Choosing moments to bound the energy of a seven-site cluster with 11 bonds in the attractive Hubbard model

The seven sites have one orbital each, and the 11 bonds are 1–2–…–7, 1–4, 2–5, 2–6, 3–6 and 4–6. The Hamiltonian is H = −t Σ hᵢⱼ + U Σ nᵢ↑nᵢ↓, where hᵢⱼ = Σσ (c†ᵢσ cⱼσ + h.c.) hops along a bond. Here t = 1 and U = −4, so energies are in units of t.

E₀ is the lowest energy of this finite lattice model with seven electrons. Which of 10 families of constraints raise a lower bound on it most cheaply?

Bounds are rounded outwards (lower ones down, upper ones up), and in the table of candidates, shares between 1.5% and 2% are rounded down. Unless stated otherwise, gaps and percentages come from the printed numbers.

The one-electron levels are −3.530, −0.666, 0 (three times), 1.717 and 2.479, so seven free electrons leave an open shell, with three in the three orbitals at 0, at a total of −8.39. With the interaction, the best determinant found gives E₀ ≤ −17.2428, and a Lanczos vector of spin 1/2 over 1225 determinants gives E₀ ≤ −17.7000. Their difference, 0.4572, serves as the correlation energy.

A ground state chosen with total Sᶻ = ½ makes the matrix ⟨A†B⟩ positive semidefinite for A, B in any list of operators, and has ⟨A†(Σnᵢ − 7)⟩ = ⟨A†(Sᶻ − ½)⟩ = 0, so the least ⟨H⟩ under these conditions is a lower bound. The first list has 1, cᵢσ, nᵢ, nᵢ↑nᵢ↓, cᵢ↑cᵢ↓, the spins Sᵢ and their adjoints. Averaging over the four permutations of the sites that preserve H leaves 165 unknown moments, and the bound is −20.3919, which up to rounding is the free value plus U for three pairs. No state has the optimal moments found. They make site 6 empty, single and double with probabilities p₀ = 0.5750, p₁ = 0.0002 and p₂ = 0.4248, for which Cauchy–Schwarz limits √(⟨h₂₆⟩² + ⟨h₃₆⟩² + ⟨h₄₆⟩² + ⟨h₅₆⟩² + ⟨h₆₇⟩²) to √(8p₁)(√p₀ + √p₂) = 0.06, yet they have √(0.534² + 0.818² + 0.534² + 0.818² + 1.322²) = 1.91.

At site 3 the equations of motion are
  [c₃↑, H] = −c₂↑ − c₄↑ − c₆↑ − 4n₃↓c₃↑,
  [n₃↓c₃↑, H] = −4n₃↓c₃↑ − (n₃↓c₂↑ − S⁻₃c₂↓ + c†₂↓c₃↑c₃↓) − (n₃↓c₄↑ − S⁻₃c₄↓ + c†₄↓c₃↑c₃↓) − (n₃↓c₆↑ − S⁻₃c₆↓ + c†₆↓c₃↑c₃↓).
They suggest some of these 10 candidates, each taken together with adjoints, spin-rotated images and i ↔ j:
- Hubbard operators: nᵢ↓cᵢ↑ on the 7 sites
- singlet pairs: cᵢ↑cⱼ↓ − cᵢ↓cⱼ↑ on the 11 bonds
- triplet pairs: cᵢ↑cⱼ↑ on the 11 bonds
- spin-dressed electrons: Sᶻᵢcⱼ↑ + S⁻ᵢcⱼ↓ on the 11 bonds
- pair-dressed holes: c†ⱼ↓cᵢ↑cᵢ↓ on the 11 bonds
- spin-3/2 operators: S⁺ᵢcⱼ↓ on the 11 bonds
- assisted hops: Σσ (nᵢ,−σ − ½)c†ᵢσ cⱼσ on the 11 bonds
- distant pair dressings: c†ₖ↓cᵢ↑cᵢ↓ on the 9 pairs i, k two bonds apart
- distant pairs: cᵢσ cₖσ′ on the 9 pairs i, k two bonds apart
- three-site density matrices: ρ ⪰ 0 on the 21 connected triples

Each round tries every candidate left. The table gives the share of the remaining gap that it closes, and in brackets the moments that it adds. Of those that close at least 2% and a third of the round's largest share, the best per added moment is kept. A row ends when its family is kept. We stop after six rounds. Figures for sets whose bounds aren't printed use unrounded values.

candidate | round 1 | round 2 | round 3 | round 4 | round 5 | round 6
Hubbard operators | 59% (68)
singlet pairs | 0% (50) | 0% (40) | 0.2% (23) | 0.1% (20) | 0.2% (8) | 0% (8)
triplet pairs | 0% (90) | 0% (80) | <0.1% (63) | 0% (60) | 1% (24) | 0.2% (24)
spin-dressed electrons | 24% (264) | 10% (308) | 9% (490) | 14% (534) | 14% (318)
pair-dressed holes | 0% (215) | 18% (275) | 16% (475)
spin-3/2 operators | 0% (387) | 1.8% (436) | 3% (603) | 7% (660) | 7% (378) | 7% (397)
assisted hops | 23% (317) | 0.1% (281) | 3% (281) | 2% (250) | 0.2% (86) | 0.3% (86)
distant pair dressings | 0% (189) | 31% (245)
distant pairs | 0% (144) | 0% (124) | 3% (85) | 2% (68) | 1% (68) | 0.4% (68)
three-site density matrices | 47% (1367) | 50% (1305) | 39% (1253) | 45% (1020)

round | added | moments | largest block | seconds for the kept set | E₀ ≥ | gap/correlation energy
1 | Hubbard operators | 233 | 14 | 0.05 | −18.8089 | 243%
2 | distant pair dressings | 478 | 20 | 0.2 | −18.4642 | 167%
3 | pair-dressed holes | 953 | 30 | 0.7 | −18.3389 | 140%
4 | three-site density matrices | 1973 | 30 | 6.4 | −18.0541 | 77%
5 | spin-dressed electrons | 2291 | 40 | 9.7 | −18.0060 | 67%
6 | spin-3/2 operators | 2688 | 50 | 12 | −17.9846 | 62%

The distant pair dressings work together with the Hubbard operators: they raise the bound by under 0.001 in round 1, but by 0.3447 in round 2. Once the Hubbard operators are in, the gain from spin-dressed electrons falls from 0.657 to 0.114. Leaving one family out of the final set multiplies its gap by 2.7 (Hubbard operators), 1.32 (distant pair dressings), 1.35 (pair-dressed holes), 1.76 (three-site density matrices), 1.15 (spin-dressed electrons) and 1.08 (spin-3/2 operators).

Here are some uncertified moments of the optima found, beside the symmetry-averaged trial state's. Spin correlations are left out where the energy needn't fix them yet.

moment | round 1 | round 2 | round 6 | trial state
⟨n₁⟩ | 1.238 | 1.230 | 1.395 | 1.791
⟨n₂⟩ | 0.939 | 0.982 | 0.922 | 0.355
⟨n₃⟩ | 0.896 | 0.927 | 0.786 | 1.007
⟨n₆⟩ | 0.784 | 0.804 | 0.721 | 0.653
⟨n₇⟩ | 1.307 | 1.147 | 1.466 | 1.831
⟨n₁↑n₁↓⟩ | 0.515 | 0.511 | 0.598 | 0.833
⟨n₂↑n₂↓⟩ | 0.356 | 0.364 | 0.304 | 0.067
⟨n₃↑n₃↓⟩ | 0.363 | 0.383 | 0.282 | 0.302
⟨n₆↑n₆↓⟩ | 0.227 | 0.235 | 0.197 | 0.155
⟨n₇↑n₇↓⟩ | 0.568 | 0.471 | 0.654 | 0.859
⟨h₁₂⟩ | 0.799 | 0.783 | 0.711 | 0.626
⟨h₂₃⟩ | 0.649 | 0.622 | 0.613 | 0.598
⟨h₂₆⟩ | 0.548 | 0.529 | 0.587 | 0.625
⟨h₃₆⟩ | 0.742 | 0.712 | 0.726 | 0.812
⟨h₆₇⟩ | 1.043 | 1.079 | 0.995 | 0.836
⟨S₁·S₂⟩ | – | – | −0.028 | −0.031
⟨S₂·S₃⟩ | – | – | −0.020 | −0.022
⟨S₂·S₆⟩ | – | – | −0.021 | −0.029
⟨S₃·S₆⟩ | – | – | −0.032 | −0.032

The mean occupations per one-electron orbital, each rounded on its own, are:

level | round 1 | round 2 | round 6 | trial state
−3.530 | 1.970 | 1.953 | 1.921 | 1.898
−0.666 | 1.775 | 1.713 | 1.819 | 1.867
0.000 | 1.030 | 1.042 | 1.006 | 0.982
1.717 | 0.122 | 0.126 | 0.137 | 0.173
2.479 | 0.044 | 0.081 | 0.104 | 0.117

With the multipliers checked in interval arithmetic, the families kept give −17.9846 ≤ E₀ ≤ −17.7000. For other values of U, here is the bracket with the first list and Hubbard operators, and the share of it that one more family closes.

U | −8 | −2 | 1 | 2 | 4 | 8 | 16
E₀ ≤ | −28.595 | −12.746 | −7.093 | −6.001 | −4.401 | −2.718 | −1.479
E₀ ≥ | −30.084 | −13.434 | −7.427 | −6.624 | −5.391 | −3.839 | −2.342
singlet pairs | 0% | 0% | 0% | 0% | 0% | 0% | 0%
triplet pairs | 0% | 0% | 0% | 0% | 0% | 0% | 0%
spin-dressed electrons | 10% | 10% | 58% | 59% | 63% | 71% | 78%
pair-dressed holes | 20% | 17% | 4% | 5% | 4% | 4% | 3%
spin-3/2 operators | 5% | 1% | 0.3% | 0.1% | 0.2% | 0.4% | 1%
assisted hops | 5% | 0% | 0% | <0.1% | 0.1% | 1% | 7%
distant pair dressings | 25% | 33% | 18% | 12% | 6% | 2% | 0.3%
distant pairs | 0% | 0% | 0% | 0% | 0% | 0% | 0%
three-site density matrices | 54% | 50% | 44% | 45% | 48% | 55% | 62%